Is Seidl's plan optimal for three electrons with a softened Coulomb repulsion?

On a continuous line, the unit cells from x = 0 to 10 have constant densities ρ = A 0.05, B 0.15, C 0.3, D 0.45, E 0.55, F 0.55, G 0.45, H 0.3, J 0.15, K 0.05. Pairs at distance d repel with w = 1/√(d² + 20.25). V is the least mean repulsion of any plan, a joint distribution of the 3 positions with density ρ.

Bounds on V are rounded outwards (lower ones down, upper ones up), and percentages come from the printed numbers. Numbers after “at least” are rounded down, and those after “within” up, as is the constant κ.

With ∫xρ = 15 and ∫x²ρ = 87.00, the mean d² of a pair is at most (87.00 − 225/3) = 12.0, which would need a fixed centre of mass. As w is falling and convex in d², V ≥ 0.528.

The running totals of ρ are 0.05, 0.2, 0.5, 0.95, 1.5, 2.05, 2.5, 2.8, 2.95, 3. Seidl's plan puts particles where they reach t, t + 1 and t + 2, for t uniform in (0, 1), moving linearly through
t | positions | repulsion, at the unrounded positions
0 | 0, 4.09, 5.91 | 0.505
0.05 | 1, 4.18, 6 | 0.536
0.2 | 2, 4.45, 6.33 | 0.560
0.5 | 3, 5, 7 | 0.572
0.8 | 3.67, 5.55, 8 | 0.560
0.95 | 4, 5.82, 9 | 0.536
1 | 4.09, 5.91, 10 | 0.505
Integrating over t gives V ≤ 0.5562529. The plan would be optimal if w were convex in d, but w is concave below d ≈ 3.18. The tangent at d = 5.73 stays under w down to 0, and using it on that stretch makes w convex and gives V ≥ 0.5347170. The two differ because neighbours come within 1.82.

A plan on cell centres becomes a continuous one, with the same distances, when all particles slide together across their cells. This one gives V ≤ 0.5523:
probability | cells | d | repulsion, rounded
0.05 | AFF | 5, 5, 0 | 0.1487 + 0.1487 + 0.2222 = 0.5196
0.15 | BFG | 4, 5, 1 | 0.1661 + 0.1487 + 0.2169 = 0.5317
0.3 | CFG | 3, 4, 1 | 0.1849 + 0.1661 + 0.2169 = 0.5679
0.3 | DEH | 1, 4, 3 | 0.2169 + 0.1661 + 0.1849 = 0.5679
0.15 | DEJ | 1, 5, 4 | 0.2169 + 0.1487 + 0.1661 = 0.5317
0.05 | EEK | 0, 5, 5 | 0.2222 + 0.1487 + 0.1487 = 0.5196

For a lower bound, take any plan and round each coordinate up or down at random, independently and without bias, to a mesh of spacing h. That adds a variance of h²/6 on average, so if w″ ≤ κ the repulsion rises by at most κh²/6 for each pair, or κh²/2 in all. Here w″ peaks at d² = 30.375, and κ = 0.00223 suffices. Whatever the plan, each cell's weight goes equally to its ends, giving node occupations m. So for any potential u on the nodes, the rounded plan costs at least the mesh bound, Σmu + min(repulsion − Σu), minimized over all their configurations. For h = 1, with an optimal u rounded:
x = 0, 1, 2, 3, 4, 5, 6, 7, 8, 9, 10: m = 0.025, 0.1, 0.225, 0.375, 0.5, 0.55, 0.5, 0.375, 0.225, 0.1, 0.025; u = 0, 0.0328, 0.0676, 0.1032, 0.1331, 0.1453, 0.1331, 0.1032, 0.0676, 0.0328, 0
Rounded down, Σmu is 0.32739 and the minimum is 0.22048, with particles at 1, 5 and 6.

Finer meshes, with upper bounds from sliding plans across cells of side h (the best of which stands for V in gap/V), give
h | nodes | mesh bound | κh²/2, rounded up | V ≥ | V ≤ | gap/V | time
1 | 11 | 0.5478 | 0.0012 | 0.5466 | 0.5523 | 1.0% | 0.01 s
1/2 | 21 | 0.54983 | 0.00028 | 0.54955 | 0.55091 | 0.25% | 0.01 s
1/4 | 41 | 0.55028 | 0.00007 | 0.55021 | 0.55055 | 0.062% | 0.03 s
1/8 | 81 | 0.550388 | 0.000018 | 0.550370 | 0.550456 | 0.016% | 0.09 s
1/16 | 161 | 0.5504118 | 0.0000044 | 0.5504074 | 0.5504288 | 0.0039% | 0.4 s
1/32 | 321 | 0.5504188 | 0.0000011 | 0.5504177 | 0.5504231 | 0.00098% | 2 s

In the finest mesh plan, particles can coincide, and the centre of mass has variance 0.21, against 0.64 in Seidl's. A particle's mean distance to its nearest neighbour, by its cell, is (uncertified)
cell | A | B | C | D | E | F | G | H | J | K
Seidl's plan | 3.64 | 2.82 | 2.23 | 1.91 | 1.89 | 1.89 | 1.91 | 2.23 | 2.82 | 3.64
mesh plan | 5.07 | 4.25 | 2.79 | 1.09 | 0.91 | 0.91 | 1.09 | 2.79 | 4.25 | 5.07

The best of these bounds are 0.5504177 ≤ V ≤ 0.5504231, so Seidl's plan is too high by at least 1.0%. Changing the range in w = 1/√(d² + s), and taking the better of the mesh h = 1/16 and the bounds from Seidl's plan:
s | V ≥ | V ≤ | Seidl's plan | which is
2.25 | 0.971140 | 0.971205 | 0.971205 | within 0.0067%, but not proved optimal
6.25 | 0.79595 | 0.79603 | 0.79705 | too high by at least 0.12%
49 | 0.38929 | 0.38931 | 0.39254 | too high by at least 0.82%
182.25 | 0.21562 | 0.21563 | 0.21644 | too high by at least 0.37%